Classical Heisenberg spins on the stuffed honeycomb lattice, with J₁, J₁′ and J₂

The infinite stuffed honeycomb lattice consists of the integer points (x, y), of type A where x − y is divisible by 3 and B elsewhere, with metric R² = x² + xy + y². Each site has a classical unit vector S in three dimensions, and H = Σ J Sᵢ·Sⱼ, counting each pair once, with couplings labelled by symmetry class.

class | R² | example | pairs per site
1 | 1 | (0,0) to (1,0), A–B | 2
1′ | 1 | (1,0) to (0,1), B–B | 1
2 | 3 | (2,0) to (0,1), B–B | 2

Bound the ground-state energy per site, E₀, for (J₁, J₁′, J₂) = (5, −3, 4), (−10, 1, 3), (−5, −5, 4) and (12, 8, 7).

Decimal bounds are rounded outwards (lower ones down, upper ones up). Gaps come from the printed bounds.

The Luttinger–Tisza method relaxes |S| = 1 on every site to ⟨|S|²⟩ = 1 on average. The energy is then a quadratic form in Fourier modes, so E₀ ≥ min λ(k), where λ is the lowest eigenvalue of Λ = ½ Σ J e^(ik·r), summed over the separations r from one sublattice to another. Here k·r = ux + vy, and the sublattices are those of (0,0), (0,1) and (1,0). The nonzero upper entries are
Λ₁₂ = (1/2)J₁(e^(i(u−v)) + e^(iv) + e^(−iu))
Λ₁₃ = (1/2)J₁(e^(iu) + e^(−iv) + e^(i(−u+v)))
Λ₂₂ = Λ₃₃ = J₂(cos(2u−v) + cos(u+v) + cos(u−2v))
Λ₂₃ = (1/2)J₁′(e^(i(u−v)) + e^(iv) + e^(−iu))

Symmetric points of the zone, with some exact eigenvalues, are:
k₁ = (0°, 0°): (6J₂ − 3J₁′)/2, and two more
k₂ = (120°, 0°): −3J₂/2 (×2), 0
k₃ = (120°, 60°): (J₁′ − 2J₂)/2, and two more

For (5, −3, 4), in terms of each class's mean C = ⟨Sᵢ·Sⱼ⟩, the energy per site is E = 10C₁ − 3C₁′ + 8C₂ ≥ −21. A squared sum of the spins a, b, c, … of a cluster is never negative, and averaging it over the cluster's symmetry images constrains these means. Brackets give the classes of its pairs. Elaborate squares can do better than simple ones, but are listed only where they match the best bound from λ.
On the centred triangle a (1,−1), b (−1,0), c (0,0), d (0,1) [ac, bc, cd in class 1; ab, ad, bd in 2], L₁ = ⟨|a + b + 2c + d|²⟩ = 7 + 12C₁ + 6C₂ ≥ 0.
On the centred triangle a (1,−1), b (1,0), c (2,0), d (0,1) [ab, bc, bd in 1′; ac, ad, cd in 2], L₂ = ⟨|a − 2b + c + d|²⟩ = 7 − 12C₁′ + 6C₂ ≥ 0.
On the sites of L₁, ⟨|a + b + c + d|²⟩ = 4 + 6C₁ + 6C₂, so L₃ = 2 + 3C₁ + 3C₂ ≥ 0. So E + 47/6 = (7/12)L₁ + (1/4)L₂ + L₃ ≥ 0.
In floating point, λ = −15/2, −6, −11/2 at the symmetric points. The least found is −7.5915, at k = (55.9°, 0°). A grid of N steps along each reciprocal period misses at most B(2π/N)²/8, where B sums bounds on Λ's second derivatives in those phases. With B = 64/3, the grids N = 8, 64, 8192 (refined only where needed, in interval arithmetic) have the least λ = −7.5782, −7.5915, −7.5915, and so prove E₀ ≥ −9.3, −7.618, −7.5916, in 0.4 s. The eigenvector there would need |S|² = (1.48, 0.76, 0.76) on the sublattices.
Lyons and Kaplan fix ⟨|S|²⟩ on each type of site, so a shift of Λ’s diagonal that sums to zero costs unit spins nothing. Adding 3/5 on A and −3/10 on B lifts the least λ to −7.5208, at k = (71.7°, 0°). With B = 64/3, the grid N = 8192 has the least λ = −7.5208, and so proves E₀ ≥ −7.5209, in 0.2 s.
Coplanar spins at azimuth k·r + φ on the site at r (one φ for each sublattice), with k = (71.8°, 0°), φ = (0°, 180°, 180°), all at polar angle 90° (as whenever none is given), have C = (−0.54156, 0.54156, −0.06007) and E ≤ −7.5208. So −7.5209 ≤ E₀ ≤ −7.5208. Relative to the size of the upper bound, the gaps were 179% (bonds), 4.2% (squares), 0.94% (Luttinger–Tisza) and 0.0013% (Lyons–Kaplan, all from the grid and rounding).

For (−10, 1, 3), E = −20C₁ + C₁′ + 6C₂ ≥ −27.
On (−1,0), (0,0), (0,1) [ab, bc in 1; ac in 2], ⟨|2b − a − c|²⟩ = 6 − 8C₁ + 2C₂, so L₄ = 3 − 4C₁ + C₂ ≥ 0.
On the rhombus a (0,0), b (1,0), c (−1,1), d (0,1) [ab, ac, ad in 1; bd, cd in 1′; bc in 2], L₅ = ⟨|b + c + d − 2a|²⟩ = 7 − 12C₁ + 4C₁′ + 2C₂ ≥ 0.
On the sites of L₁, L₆ = ⟨|a + b − 2c + d|²⟩ = 7 − 12C₁ + 6C₂ ≥ 0. So E + 41/3 = 3L₄ + (1/4)L₅ + (5/12)L₆ ≥ 0.
Here λ = −16.6032, −9/2, −9.0344 at the symmetric points. The least found is −16.6032, at k₁. That is weaker than the bound so far. The eigenvector at (0°, 0°) would need |S|² = (1.86, 0.57, 0.57) on the sublattices.
Adding 777/50 on A and −777/100 on B lifts the least λ to −13.0241, at k₁. With B = 58/3, the grid N = 8192 has the least λ = −13.02406, and so proves E₀ ≥ −13.0241.
Collinear spins with k = (0°, 0°), φ = (0°, 0°, 0°) have C = (1, 1, 1) and E = −13. Coplanar spins with k = (60°, 120°), φ = (180°, −120°, 120°) and polar angles (173.5°, 161.1°, 161.1°) have C = (0.952227, 0.860103, 0.860103) and E ≤ −13.0238. So −13.0241 ≤ E₀ ≤ −13.0238. The gaps were 107% (bonds), 4.9% (squares) and 0.0023% (Lyons–Kaplan, at the level of rounding).

For (−5, −5, 4), E = −10C₁ − 5C₁′ + 8C₂ ≥ −23.
On the sites of L₁, ⟨|a + b − c + d|²⟩ = 4 − 6C₁ + 6C₂, so L₇ = 2 − 3C₁ + 3C₂ ≥ 0. So E + 53/6 = (5/12)L₂ + (3/4)L₆ + (1/3)L₇ ≥ 0.
Here λ = −8.5926, −6, −13/2 at the symmetric points. The least found is −8.7412, at k = (53.4°, 0°). With B = 68/3, the grids N = 8, 64, 8192 have the least λ = −8.7270, −8.7410, −8.7412, and so prove E₀ ≥ −10.5, −8.769, −8.7413, in 0.3 s. The eigenvector there would need |S|² = (1.32, 0.84, 0.84) on the sublattices.
Adding 17/25 on A and −17/50 on B lifts the least λ to −8.6875, at k = (64°, 0°). With B = 68/3, the grid N = 8192 has the least λ = −8.6875, and so proves E₀ ≥ −8.6876, in 0.2 s.
Coplanar spins with k = (64.1°, 0°), φ = (0°, 0°, 0°) have C = (0.6245345, 0.6245345, 0.0850651) and E ≤ −8.6874. So −8.6876 ≤ E₀ ≤ −8.6874. The gaps were 165% (bonds), 1.7% (squares), 0.62% (Luttinger–Tisza) and 0.0023% (Lyons–Kaplan, all from the grid and rounding).

For (12, 8, 7), E = 24C₁ + 8C₁′ + 14C₂ ≥ −46.
On the sites of L₅, L₈ = ⟨|2a + b + c + d|²⟩ = 7 + 12C₁ + 4C₁′ + 2C₂ ≥ 0.
On the sites of L₅, ⟨|a + b + c + d|²⟩ = 4 + 6C₁ + 4C₁′ + 2C₂, so L₉ = 2 + 3C₁ + 2C₁′ + C₂ ≥ 0. So E + 47/3 = (10/3)L₃ + (1/3)L₈ + (10/3)L₉ ≥ 0.
Here λ = −13.8356, −21/2, −15.6119 at the symmetric points. The least found is −15.6119, at k₃. With B = 124/3, the grids N = 8, 64, 8192 each have the least λ = −15.61187, and so prove E₀ ≥ −18.8, −15.662, −15.6119. The eigenvector at (120°, 60°) would need |S|² = (0.68, 1.16, 1.16) on the sublattices.
Adding −57/25 on A and 57/50 on B lifts the least λ to −15.3686, at k₁. With B = 124/3, the grid N = 8192 has the least λ = −15.3686, and so proves E₀ ≥ −15.3687.
Collinear spins with k = (−60°, 60°), φ = (0°, 120°, −120°) have C = (−1/3, −1/3, −1/3) and E = −46/3. Coplanar spins with k = (60°, −60°), φ = (180°, 60°, −60°) and polar angles (115.1°, 81.1°, 81.1°) have C = (−0.36385, −0.30142, −0.30142) and E ≤ −15.3636. So −15.3687 ≤ E₀ ≤ −15.3636. The gaps were 199% (bonds), 2.0% (squares), 1.6% (Luttinger–Tisza) and 0.033% (Lyons–Kaplan).